A massless particle in a sum of two powers: local-energy bounds for a nonlocal operator

In the continuum in three dimensions (ħ = c = 1), H = |p| + V(r), where |p| = √(−∇²) and V = r + 15√r. Bound the lowest level E for ℓ = 0, ℓ = 1 and ℓ = 3. Gaps are relative to the kinetic energy.

Bounds are rounded outwards (lower ones down, upper ones up). Gaps come from the printed numbers.

Dividing out r^ℓ turns each sector into the radial problem in D = 3 + 2ℓ dimensions. The kernel of |p| is negative off the diagonal, so Barta's inequality survives: E ≥ inf L, with L = V + (|p|ψ)/ψ, for any positive ψ. Take ψ = z^h Q(z), with z = a²/(a² + r²), h = (D + 1)/2 and a polynomial Q. Since z^h is the Poisson kernel, |p| acts on it by a derivative in a, and further derivatives give |p|z^(h+j) = z^h Tⱼ(z)/a, with T₀ = 2hz − 1 and Tⱼ₊₁ = Tⱼ + [Tⱼ/2 − (1 − z)(hTⱼ + zTⱼ′)]/(h + j). For each number of terms, a is chosen anew and linear programs choose Q, which is rounded to integers, and interval arithmetic proves each infimum. The tables show L at a few radii, the Ritz upper bound from the same functions, and the gap between the two bounds.

For ℓ = 0, D = 3, and the recursion starts with T₀ = −1 + 4z, T₁ = −1/4 − 2z + 6z², T₂ = −1/8 − z/2 − 3z² + 8z³ and T₃ = −5/64 − z/4 − 3z²/4 − 4z³ + 10z⁴.
- a = 0.25 and Q = 1 give L = V + (−4 + 16z) ≥ 10.2, tightest at r ≈ 0.46. This ψ has ⟨|p|⟩ = 6 and ⟨V⟩ ≈ 6.8413.
- a = 0.3 and Q = 2 + z give L = V + (−15 + 40z + 40z²)/(2Q) ≥ 10.7, tightest at r ≈ 0 and 0.47.
- a = 0.25 and Q = 25 − 38z + 21z² give L = V + (−145 + 1324z − 2328z² + 1344z³)/(2Q) ≥ 12.1, tightest at r ≈ 0.17 and 0.47.
- a = 0.25 and Q = 48 − 44z − 149z² + 443z³ − 446z⁴ + 162z⁵ give L ≥ 12.28, tightest at r ≈ 0, 0.12, 0.24 and 0.46.
- With four terms the search removed under 15% of the error, so no bound is listed.
terms | L(0.05) | L(0.15) | L(0.3) | L(0.6) | L(1.5) | lower | upper | gap | lower bound's time
1 | 14.79 | 13.72 | 11.07 | 10.59 | 16.30 | 10.2 | 12.842 | 62% | 6 ms
2 | 13.80 | 13.57 | 11.52 | 10.99 | 16.58 | 10.7 | 12.425 | 41% | 0.1 s
3 | 14.23 | 12.15 | 12.34 | 12.33 | 17.56 | 12.1 | 12.418 | 7.5% | 0.2 s
6 | 13.53 | 12.34 | 12.32 | 12.45 | 17.53 | 12.28 | 12.402 | 2.9% | 0.4 s
With up to eight terms Ritz reaches 12.397, which leaves a gap of 2.8% of the kinetic energy, itself about 4.23.

For ℓ = 1, D = 5, and the recursion starts with T₀ = −1 + 6z, T₁ = −1/6 − 2z + 8z², T₂ = −1/16 − 3z/8 − 3z² + 10z³ and T₃ = −1/32 − 3z/20 − 3z²/5 − 4z³ + 12z⁴.
- a = 0.3 and Q = 1 give L = V + (−10 + 60z)/3 ≥ 12.8, tightest at r ≈ 0.60. This ψ has ⟨|p|⟩ = 25/3 and ⟨V⟩ ≈ 7.8966.
- a = 0.4 and Q = 2 + 3z give L = V + (−25 + 60z + 240z²)/(4Q) ≥ 13.5, tightest at r ≈ 0.63.
- a = 0.4 and Q = 5 − 9z + 6z² give L = V + (−155 + 1830z − 3600z² + 2400z³)/(16Q) ≥ 14.77, tightest at r ≈ 0.33.
- a = 0.4 and Q = 8 − 18z² + 15z³ give L = V + (−1175 + 8400z + 7200z² − 38400z³ + 28800z⁴)/(64Q) ≥ 15.06, tightest at r ≈ 0, 0.28 and 0.61.
- a = 0.4 and Q = 26 + 474z − 1975z² + 3416z³ − 2834z⁴ + 931z⁵ give L ≥ 15.209, tightest at r ≈ 0.38 and 0.67.
terms | L(0.08) | L(0.25) | L(0.5) | L(1) | L(2.5) | lower | upper | gap | lower bound's time
1 | 19.66 | 16.22 | 13.07 | 14.32 | 23.17 | 12.8 | 16.230 | 66% | 4 ms
2 | 17.35 | 16.30 | 13.86 | 14.74 | 23.40 | 13.5 | 15.285 | 34% | 0.1 s
3 | 17.85 | 15.10 | 15.10 | 16.57 | 24.76 | 14.77 | 15.284 | 9.8% | 0.1 s
4 | 17.77 | 15.11 | 15.13 | 16.06 | 24.34 | 15.06 | 15.273 | 4.1% | 0.2 s
6 | 17.041 | 15.250 | 15.235 | 15.647 | 22.635 | 15.209 | 15.2629 | 1.0% | 0.3 s
With up to eight terms Ritz reaches 15.2626, which leaves a gap of 1.0% of the kinetic energy, itself about 5.23.

For ℓ = 3, D = 9, and the recursion starts with T₀ = −1 + 10z, T₁ = −1/10 − 2z + 12z², T₂ = −1/40 − z/4 − 3z² + 14z³ and T₃ = −1/112 − z/14 − 3z²/7 − 4z³ + 16z⁴.
- a = 0.5 and Q = 1 give L = V + (−2 + 20z) ≥ 17.8, tightest at r ≈ 0.84. This ψ has ⟨|p|⟩ = 9 and ⟨V⟩ ≈ 10.6474.
- a = 0.5 and Q = 16 − 37z + 25z² give L = V + (−517 + 9110z − 20760z² + 14000z³)/(20Q) ≥ 18.9, tightest at r ≈ 0.40 and 0.84.
- a = 0.6 and Q = 8 + 20z − 67z² + 48z³ give L = V + (−2451 + 14930z + 117720z² − 316400z³ + 215040z⁴)/(168Q) ≥ 18.98, tightest at r ≈ 0.45 and 0.83.
- a = 0.6 and Q = 1 + 1339z − 5132z² + 8504z³ − 6888z⁴ + 2252z⁵ give L ≥ 19.075, tightest at r ≈ 0, 0.39 and 0.71.
- With two terms the search removed under 15% of the error, so no bound is listed.
terms | L(0.12) | L(0.4) | L(0.8) | L(1.5) | L(4) | lower | upper | gap | lower bound's time
1 | 22.23 | 20.08 | 17.83 | 19.87 | 32.31 | 17.8 | 19.648 | 28% | 5 ms
3 | 25.69 | 18.91 | 18.93 | 20.67 | 32.76 | 18.9 | 19.118 | 3.3% | 0.3 s
4 | 22.73 | 19.06 | 19.00 | 20.55 | 32.54 | 18.98 | 19.112 | 2.0% | 0.3 s
6 | 21.857 | 19.076 | 19.081 | 20.161 | 28.806 | 19.075 | 19.1067 | 0.48% | 0.6 s
With up to eight terms Ritz reaches 19.1067, which leaves a gap of 0.48% of the kinetic energy, itself about 6.58.

The step from ℓ = 0 to ℓ = 1 is between 2.81 and 2.99.